Bottom of the lowest band, from local energies, in an orthorhombic lattice with space group Pma2

A particle in the infinite continuum has H = −∇² + V, where

V = −2.5 C₁ − 2 C₂ + 2.5 C₃ − 4 C₄
C₁ = cos y
C₂ = cos z
C₃ = sin x sin y
C₄ = cos y sin z

The coordinates are the phases bᵢ·r of the cell's reciprocal basis, so ∇² = ∂x² + 1.5∂y² + 2∂z², with energies in units of ħ²b₁²/2m. Reciprocal vectors G = (h, j, l) have integer entries, and |G|² = h² + 1.5j² + 2l². Bound the least energy E₀, which is measured from V's mean.

Bounds are rounded outwards (lower ones down, upper ones up). Percentages come from the printed numbers.

Term by term V ≥ −(2.5×1 + 2×1 + 2.5×1 + 4×1) = −11, and subdividing the cell proves V ≥ v = −7.47. To improve on E₀ ≥ −7.47, write H = (∇ + ∇S)†·(∇ + ∇S) + ε, with S real and periodic. Here ε = V + ∇²S − |∇S|² is the local energy of exp(−S). The first term is nonnegative and annihilates exp(−S), so min ε ≤ E₀ ≤ max ε (Barta).

Build S from C₁, C₂, C₃ and C₄. Each symmetrized wave C below has −∇²C = tC, so its coefficient in ∇Cᵢ·∇Cⱼ is that in CᵢCⱼ times (tᵢ + tⱼ − t)/2.

wave | t | size at most
C₁ | 1.5 | 1
C₂ | 2 | 1
C₃ | 2.5 | 1
C₄ | 3.5 | 1
C₅ = sin z | 2 | 1
C₆ = cos y cos z | 3.5 | 1
C₇ = cos 2x | 4 | 1
C₈ = sin x sin y cos z | 4.5 | 1
C₉ = cos 2y | 6 | 1
C₁₀ = sin x sin 2y | 7 | 1
C₁₁ = cos 2y sin z | 8 | 1
C₁₂ = cos 2z | 8 | 1
C₁₃ = sin x sin 2y sin z | 9 | 1
C₁₄ = cos y sin 2z | 9.5 | 1
C₁₅ = cos 2x cos 2y | 10 | 1
C₁₆ = cos 2y cos 2z | 14 | 1

C₁² = 1/2 + (1/2) C₉, so |∇C₁|² = 3/4 − (3/4) C₉
C₁C₂ = C₆, so ∇C₁·∇C₂ = 0
C₁C₃ = (1/2) C₁₀, so ∇C₁·∇C₃ = −(3/4) C₁₀
C₁C₄ = (1/2) C₅ + (1/2) C₁₁, so ∇C₁·∇C₄ = (3/4) C₅ − (3/4) C₁₁
C₂² = 1/2 + (1/2) C₁₂, so |∇C₂|² = 1 − C₁₂
C₂C₃ = C₈, so ∇C₂·∇C₃ = 0
C₂C₄ = (1/2) C₁₄, so ∇C₂·∇C₄ = −C₁₄
C₃² = 1/4 − (1/4) C₇ − (1/4) C₉ + (1/4) C₁₅, so |∇C₃|² = 5/8 − (1/8) C₇ + (1/8) C₉ − (5/8) C₁₅
C₃C₄ = (1/2) C₁₃, so ∇C₃·∇C₄ = −(3/4) C₁₃
C₄² = 1/4 + (1/4) C₉ − (1/4) C₁₂ − (1/4) C₁₆, so |∇C₄|² = 7/8 + (1/8) C₉ + (1/8) C₁₂ + (7/8) C₁₆

For S = s₁C₁ + s₂C₂ + s₃C₃ + s₄C₄, ε has mean −0.75 s₁² − s₂² − 0.625 s₃² − 0.875 s₄², and its terms include C₁ times −2.5 − 1.5 s₁, C₂ times −2 − 2 s₂, C₃ times 2.5 − 2.5 s₃ and C₄ times −4 − 3.5 s₄.

The coefficients −5/3, −1, 1 and −8/7 would make ∇²S cancel V. Tuned for a term-by-term estimate, S = −0.23 C₂ + 0.51 C₃ − 0.64 C₄ gives
ε = −0.5738625 − 2.5 C₁ − 1.54 C₂ + 1.225 C₃ − 1.76 C₄ + 0.0325125 C₇ − 0.0837125 C₉ + 0.0017 C₁₂ − 0.4896 C₁₃ + 0.2944 C₁₄ + 0.1625625 C₁₅ − 0.3584 C₁₆.
The waves add up to at most 8.448 in size, so E₀ ≥ −9.03, which is no better than v.

Tuned for the true minimum, S = −0.5 C₁ − 0.43 C₂ + 0.47 C₃ − 0.66 C₄ gives
ε = −0.8916125 − 1.75 C₁ − 1.14 C₂ + 1.325 C₃ − 1.69 C₄ − 0.495 C₅ + 0.0276125 C₇ + 0.1054375 C₉ − 0.3525 C₁₀ + 0.495 C₁₁ + 0.13045 C₁₂ − 0.4653 C₁₃ + 0.5676 C₁₄ + 0.1380625 C₁₅ − 0.38115 C₁₆.
At (π/2, 0, π/2), ε ≈ −4.14, and subdivision proves −4.21 ≤ ε ≤ 4.1 everywhere.

Since min ε is concave in S, it can be maximized numerically, and then proved by subdivision. The listed waves join S in order of their terms' sizes in the last ε above. The shortfall is measured from the upper end of −3.3716 ≤ E₀ ≤ −3.3715, which Ritz's method and a Schur complement give in 581 fully symmetric functions (the ground state is positive, so it has that symmetry).

waves in S | rounded coefficients of C₁, C₂, C₃, C₄ | E₀ ≥ | relative shortfall | time
C₁, C₂, C₃ and C₄ | −0.50, −0.43, 0.47, −0.67 | −4.21 | 25% | 0.1 s
+ C₅, C₁₄ | −0.81, −0.50, 0.46, −0.45 | −3.88 | 15% | 0.1 s
+ C₁₁, C₁₃, C₁₆ | −0.83, −0.55, 0.51, −0.60 | −3.74 | 11% | 0.5 s
+ C₆, C₇, C₈, C₉, C₁₀, C₁₂, C₁₅ | −0.93, −0.50, 0.59, −0.63 | −3.54 | 5.0% | 3.4 s
+ 16 more from the previous row's ε | −0.98, −0.51, 0.65, −0.78 | −3.459 | 2.6% | 1.4 s

The dual of the first row minimizes the energy over densities subject only to the uncertainty relation ⟨−∇²⟩ ≥ (9/16) ⟨C₁⟩²/⟨3/4 − (3/4) C₉⟩ and those for other mixtures of C₁, C₂, C₃ and C₄. These means are uncertified:

mean of | relaxed density | ground state
C₁ | 0.75 | 0.76
C₂ | 0.42 | 0.41
C₃ | −0.28 | −0.17
C₄ | 0.50 | 0.47
−∇² | 1.2 | 1.7

Second-order perturbation theory gives −2.5²×(1/2)/1.5 − 2²×(1/2)/2 − 2.5²×(1/4)/2.5 − 4²×(1/4)/3.5 ≈ −4.851, which is provably too low, by about 44% of |E₀|.